Four electrons on a sphere

Four electrons move on a continuous sphere of radius R = 1 bohr. In units of R and ħ²/mR², and with angular momenta l, H = Σ½lᵢ² + ΣV over six pairs, with V = 1/r along the chord r. E is the lowest level of symmetry ³Pᵉ.

Bounds are rounded outwards (lower ones down, upper ones up). Gaps come from the printed numbers.

Shells l = 0, 1, 2, 3, … have energies 0, 1, 3, 6, … This symmetry first occurs in the configuration s²p², and has 1, 1, 3, 1, 6, 3, 6, … multiplets at kinetic energies 2, 4, 5, 6, 8, 9, 10, … So r ≤ 2 gives E ≥ 2 + 6 × 0.5 = 5.

In Legendre polynomials 1/r = ΣPₖ and r = 4/3 − (4/5)P₁ − (4/21)P₂ − … By exchange symmetry and angular momentum J, that state and the first of some other symmetries have these numbers of pairs.
pair | J | ⟨1/r⟩ = ⟨P₀⟩ + ⟨P₁⟩ + … | ⟨r⟩ | ³Pᵉ | ¹Sᵉ | ¹Dᵉ | ³P°
s², symmetric | 0 | 1 | 4/3 | 1 | 1 | 1 | 0
sp, antisymmetric | 1 | 1 − 1/3 = 2/3 | 8/5 | 3 | 3 | 3 | 5/2
sp, symmetric | 1 | 1 + 1/3 = 4/3 | 16/15 | 1 | 1 | 1 | 1/2
p², antisymmetric | 1 | 1 + 0 − 1/5 = 4/5 | 48/35 | 1 | 0 | 0 | 3/2
p², symmetric | 0 | 1 + 0 + 2/5 = 7/5 | 44/35 | 0 | 1 | 0 | 2/3
p², symmetric | 2 | 1 + 0 + 1/25 = 26/25 | 232/175 | 0 | 0 | 1 | 5/6
For ³Pᵉ, first order is 2 + 1 × (1.0000 + 2.0000 + 1.3333 + 0.8000), so E ≤ 7.134. Bazley's V ≥ Π(ΠV⁻¹Π)⁻¹Π, with Π projecting on this configuration, puts 1/⟨r⟩ for ⟨1/r⟩, giving 2 + 1 × (0.7500 + 1.8750 + 0.9375 + 0.7292) ≈ 6.292, but the untouched levels start at 4, so only that much is proved.

Projecting V + c on all products under a kinetic cut leaves the others above cut − 6c. For example 1/(V + 3) ≈ 0.258 − 0.0460P₁ − 0.0321P₂ − 0.0239P₃ − … Against Rayleigh–Ritz there, relative to the Coulomb shift 4.85:
cut | multiplets | c | lower | upper | gap | time
5 | 2 | 0 | 5.000 | 7.086 | 43% | 10 ms
8 | 6 | 0.1 | 6.629 | 6.925 | 6.1% | 50 ms
13 | 24 | 1 | 6.740 | 6.864 | 2.6% | 0.18 s
18 | 60 | 1.8 | 6.771 | 6.850 | 1.6% | 0.41 s
25 | 138 | 3 | 6.784 | 6.847 | 1.3% | 1.7 s
At the last cut c = 0 would give 6.754. Altogether 6.784 ≤ E ≤ 6.847. In the trial state's main configurations, the projected (and trial) state has weight 0.950 (0.937) in s²p², 0.029 (0.036) in sp²d, 0.014 (0.017) in p⁴, 0.003 (0.004) in p²d² and 0.002 (0.003) in spdf, and its pairs average P₁ ≈ −0.165 (−0.168), P₂ ≈ −0.054 (−0.058) and P₃ ≈ −0.001 (−0.003).

The same method encloses those other symmetries' lowest levels.
symmetry | first in | first order | lowest level | against E
¹Sᵉ | s²p² | 2 + 1 × (1.0000 + 2.0000 + 1.3333 + 1.4000) ≈ 7.733 | [7.15, 7.28] | 0.303 to 0.496 above
¹Dᵉ | s²p² | 2 + 1 × (1.0000 + 2.0000 + 1.3333 + 1.0400) ≈ 7.373 | [6.934, 7.021] | 0.087 to 0.237 above
³P° | sp³ | 3 + 1 × (1.6667 + 0.6667 + 1.2000 + 0.9333 + 0.8667) ≈ 8.333 | [7.90, 8.02] | 1.053 to 1.236 above